One electron on the bare nuclei of C₂FNO (SMILES N#CC(=O)F)

The 5 nuclei of C₂FNO are fixed by this idealized Z-matrix, in bohr and degrees:
N1
C2 N1 2.2
C3 C2 2.75 N1 180
O4 C3 2.3 C2 124
F5 C3 2.55 C2 118 O4 180
One nonrelativistic electron in ℝ³ has H = −½Δ − Σ Zᵢ/rᵢ in atomic units. We enclose the deepest levels of this ion, C₂FNO³⁵⁺.

Bounds are rounded outwards (lower ones down, upper ones up). Percentages come from the printed numbers.

Near a nucleus Z, the other 4 attract by Φ + U₁ + U₂ + …, where the multipole Uₗ has the angular mean square (Mₗrˡ)²/(2l+1), so M₁ is the field. Its 1s level should be near e = −Z²/2 − Φ. Distances are shown rounded, but all sums use them unrounded.
N1: Φ = 6/2.2 + 6/4.95 + 8/6.52 + 9/6.55 ≈ 6.541, so e ≈ −31.041. The fields, 1.2 from C2, 0.24 from C3, 0.21 from F5 and 0.19 from O4, combine to M₁ = 1.86; M₂ = 0.665 and M₃ = 0.273.
C2: Φ = 7/2.2 + 6/2.75 + 8/4.46 + 9/4.54 ≈ 9.136, so e ≈ −27.136. The fields, 1.4 from N1, 0.79 from C3, 0.44 from F5 and 0.40 from O4, combine to M₁ = 0.099; M₂ = 1.07 and M₃ = 0.178.
C3: Φ = 7/4.95 + 6/2.75 + 8/2.3 + 9/2.55 ≈ 10.604, so e ≈ −28.604. The fields, 1.5 from O4, 1.4 from F5, 0.79 from C2 and 0.29 from N1, combine to M₁ = 0.418; M₂ = 0.805 and M₃ = 0.494.
O4: Φ = 7/6.52 + 6/4.46 + 6/2.3 + 9/4.16 ≈ 7.190, so e ≈ −39.190. The fields, 1.1 from C3, 0.52 from F5, 0.30 from C2 and 0.16 from N1, combine to M₁ = 1.96; M₂ = 0.618 and M₃ = 0.227.
F5: Φ = 7/6.55 + 6/4.54 + 6/2.55 + 8/4.16 ≈ 6.666, so e ≈ −47.166. The fields, 0.92 from C3, 0.46 from O4, 0.29 from C2 and 0.16 from N1, combine to M₁ = 1.69; M₂ = 0.481 and M₃ = 0.156.

Cutting space into disjoint balls and their exterior, with Neumann conditions, lowers every level. For a nucleus alone in a ball of radius d, the slopes of hydrogen's regular s and p solutions at Zd give floors, in units of Z²: F (d = 1.2) has its first two levels above −0.501×81 and −0.136×81; O (d = 1) has its first two levels above −0.501×64 and −0.159×64; N (d = 0.8) has its first two levels above −0.503×49 and −0.181×49; C (d = 0.8) has its first two levels above −0.509×36 and −0.193×36. In C3's ball the others attract by at most Σ Z/(distance − 0.8) ≈ 7/4.15 + 6/1.95 + 8/1.5 + 9/1.75, which rounds up to 15.3. The exterior's potential is harmonic, so it is lowest on some ball's surface. For each ball, here are that attraction, the floors under its first two levels, and the floor under the potential on its surface.
ball | others | first | second | surface
N1 | 8.7 | −33.4 | −17.6 | −17.5
C2 | 12.7 | −31.1 | −19.7 | −20.2
C3 | 15.3 | −33.7 | −22.3 | −22.8
O4 | 10.5 | −42.6 | −20.7 | −18.5
F5 | 10.3 | −50.9 | −21.4 | −17.8
So at most 5 levels lie under ρ = −22.8, set by C3's surface, and the ground energy is at least −50.9, against −648 for the united atom.

With that count, Temple's lower bound lies about σ²/(−22.8 − e) under the energy of a trial function with variance σ². A plain 1s has σ² ≈ M₁²/Z² + 9M₂²/2Z⁴ + 45M₃²/Z⁶. The factor 1 + Σ Uₗ(1/(lZ²) + r/((l+1)Z)), over l ≤ L, cancels those multipoles and gains about 9M₁²/4Z⁴ + 15M₂²/2Z⁶ + 525M₃²/8Z⁸.
N1: σ² ≈ 1.86²/49 + 0.665²/534 + 0.273²/2614 ≈ 0.071, and with every remainder bounded it is at most 0.072, costing 0.072/8.24 = 0.0087. Polarizing gains 0.0032 + 2.8×10⁻⁵ + 8.5×10⁻⁷, and leaves σ² ≤ 0.0014, 0.00015, 0.00010 for L = 1, 2, 3.
C2: σ² ≈ 0.099²/36 + 1.07²/288 + 0.178²/1037 ≈ 0.0043, and with every remainder bounded it is at most 0.0045, costing 0.0045/4.34 = 0.0010. Polarizing gains 1.7×10⁻⁵ + 0.00018 + 1.2×10⁻⁶, and leaves σ² ≤ 0.0042, 7.9×10⁻⁵, 4.5×10⁻⁵ for L = 1, 2, 3.
C3: σ² ≈ 0.418²/36 + 0.805²/288 + 0.494²/1037 ≈ 0.0073, and with every remainder bounded it is at most 0.0076, costing 0.0076/5.80 = 0.0013. Polarizing gains 0.00030 + 0.00010 + 9.5×10⁻⁶, and leaves σ² ≤ 0.0027, 0.00033, 3.7×10⁻⁵ for L = 1, 2, 3.
O4: σ² ≈ 1.96²/64 + 0.618²/910 + 0.227²/5825 ≈ 0.060, and with every remainder bounded it is at most 0.061, costing 0.061/16.4 = 0.0037. Polarizing gains 0.0021 + 1.1×10⁻⁵ + 2.0×10⁻⁷, and leaves σ² ≤ 0.00063, 5.0×10⁻⁵, 3.7×10⁻⁵ for L = 1, 2, 3.
F5: σ² ≈ 1.69²/81 + 0.481²/1458 + 0.156²/11810 ≈ 0.035, and with every remainder bounded it is at most 0.036, costing 0.036/24.4 = 0.0015. Polarizing gains 0.00098 + 3.3×10⁻⁶ + 3.7×10⁻⁸, and leaves σ² ≤ 0.00022, 1.1×10⁻⁵, 7.5×10⁻⁶ for L = 1, 2, 3.

Lehmann's method treats the 5 functions together: if (H−λ)(H−ρ) is negative on the span of m of them, m levels lie between λ and ρ. Terms between sites are bounded by Cauchy–Schwarz. This and Ritz's upper bounds take 0.5 s of interval arithmetic. The table has each level's enclosure without polarization, its widths before rounding as L grows, and the best enclosure.
level | near | L=0 | widths at L=1, 2, 3 | best | width/Φ
1 | F5 | [−47.1675, −47.1660] | 9×10⁻⁶, 4×10⁻⁷, 3×10⁻⁷ | [−47.1670015, −47.1670011] | 6×10⁻⁶%
2 | O4 | [−39.1939, −39.1900] | 4×10⁻⁵, 3×10⁻⁶, 2×10⁻⁶ | [−39.192224, −39.192221] | 4×10⁻⁵%
3 | N1 | [−31.0498, −31.0409] | 0.0002, 2×10⁻⁵, 1×10⁻⁵ | [−31.04427, −31.04424] | 0.0005%
4 | C3 | [−28.6050, −28.6036] | 0.0005, 6×10⁻⁵, 8×10⁻⁶ | [−28.604059, −28.604050] | 8×10⁻⁵%
5 | C2 | [−27.1374, −27.1363] | 0.001, 2×10⁻⁵, 1×10⁻⁵ | [−27.13658, −27.13656] | 0.0002%

The C levels spread over at least 1.46, from C3 up to C2. To more digits N1's e is in [−31.0409506, −31.0409505], so level 3 lies between 0.00328 and 0.00332 below it. The balls' −50.9 was 7.9% too low.